A Landau-level droplet of six spin-polarized fermions at L = 35 with V₁, V₃ and V₅ repulsion: bounds from smaller clusters

Six spin-polarized fermions in the plane are restricted to one Landau level, with orbitals of angular momentum 0, 1, 2, … and total angular momentum L = 35, which leaves 282 states. A pair of relative angular momentum m (odd) has the energy V_m = 1 at m = 1, 0.5 at m = 3, 0.25 at m = 5 and 0 beyond. Bound the least interaction energy E.

Bounds are rounded outwards (lower ones down, upper ones up), the certificate's constant down, and the first term of each S(x) up. Gaps come from the printed numbers.

The energy is Σ V_m n_m, where n_m ≥ 0 is the mean number of pairs with that m, so conditions on the n_m bound it from below. The m of the 15 pairs sum to 6/2 times the part of L that isn't in the centre of mass, so Σ m n_m ≤ 6·35/2 = 105, a mean m ≤ 7. That allows n₇ = 15, so it gives only E ≥ 0.

The guiding-centre structure factor at wave number √x is a mean square. Averaged over directions, that says S(x) = 3 exp(x/2) + Σ n_m L_m(x) ≥ 0, with Laguerre's L_m. With the first term rounded up, that optimum has S(0.5) ≈ 3.86 + 15·(−0.518) ≈ −3.9. Imposing it at 19 points up to x = 5 gives 2.80, at n₁ ≈ 2.32, n₃ ≈ 0.970, n₇ ≈ 9.49 and n₁₅ ≈ 2.22 (rounded afterwards). The rounded certificate is V_m ≥ 0.7243 − 0.0485 m + 0.71 L_m(0.5) + 0.0104 L_m(4) for m = 1, 3, …, 35, so E ≥ 15·0.7243 − 0.0485·105 − 0.71·3.86 − 0.0104·22.17 ≥ 2.80.

Clusters give another bound. Let e_k(M) be the least energy of k particles with angular momentum M. Any k of the six have the same energy per pair as the whole, and a mean internal M ≤ 35(k − 1)/5, so the lower convex hull of e_k over all M ≤ 35 bounds that energy. Only M near the mean are listed, but the hull also takes in the others, bounded by diagonalization or by the hull for k − 1.
k = 3, mean M ≤ 14: for M = 9 to 19, e₃ ≥ 0.9606, 0.9606, 0.812, 0.4657, 0.4657, 0.4657, 0.1751, 0.1751, 0.1751, 0.0368, 0.0368. The hull rests on M = 12 and 15, so E ≥ (15/3)·[(1/3)·0.4657 + (2/3)·0.1751] ≥ 1.35.
k = 4, mean M ≤ 21: for M = 16 to 26, e₄ ≥ 1.9613, 1.6733, 1.3793, 1.3793, 1.2981, 1.1663, 0.8864, 0.8864, 0.8183, 0.8183, 0.5164. The hull rests on M = 18 and 22, so E ≥ (15/6)·[(1/4)·1.3793 + (3/4)·0.8864] ≥ 2.52.
k = 5, mean M ≤ 28: for M = 23 to 33, e₅ ≥ 3.0497, 2.8697, 2.5892, 2.5892, 2.4544, 2.2826, 2.1732, 1.9349, 1.9266, 1.8812, 1.7071. The hull rests on M = 25 and 30, so E ≥ (15/10)·[(2/5)·2.5892 + (3/5)·1.9349] ≥ 3.29.

From above, the best single configuration, in the orbitals 0, 5, 6, 7, 8, 9, has n₁, n₃, …, n₁₅ ≈ 1.83, 3.79, 2.64, 1.27, 1.10, 1.47, 1.57, 0.96 and, from all its unrounded n_m, E ≤ 4.39. Diagonalization gives 1.40, 3.36, 2.90, 2.26, 1.53, 1.13, 0.93, 0.71 and E ≤ 3.81.
bound | largest matrix | E ≥ | gap/3.81 | time
pairs | 1 | 0.00 | 100% | –
pairs and S(x) | 1 | 2.80 | 27% | 10 ms
k = 3 | 30 | 1.35 | 65% | 10 ms
k = 4 | 136 | 2.52 | 34% | 30 ms
k = 5 | 377 | 3.29 | 14% | 70 ms

For L = 32 to 37, the best of these methods, rerun at each L, put E in [3.76, 4.37], [3.60, 4.03], [3.45, 4.03], [3.29, 3.81], [3.13, 3.68], [2.98, 3.49].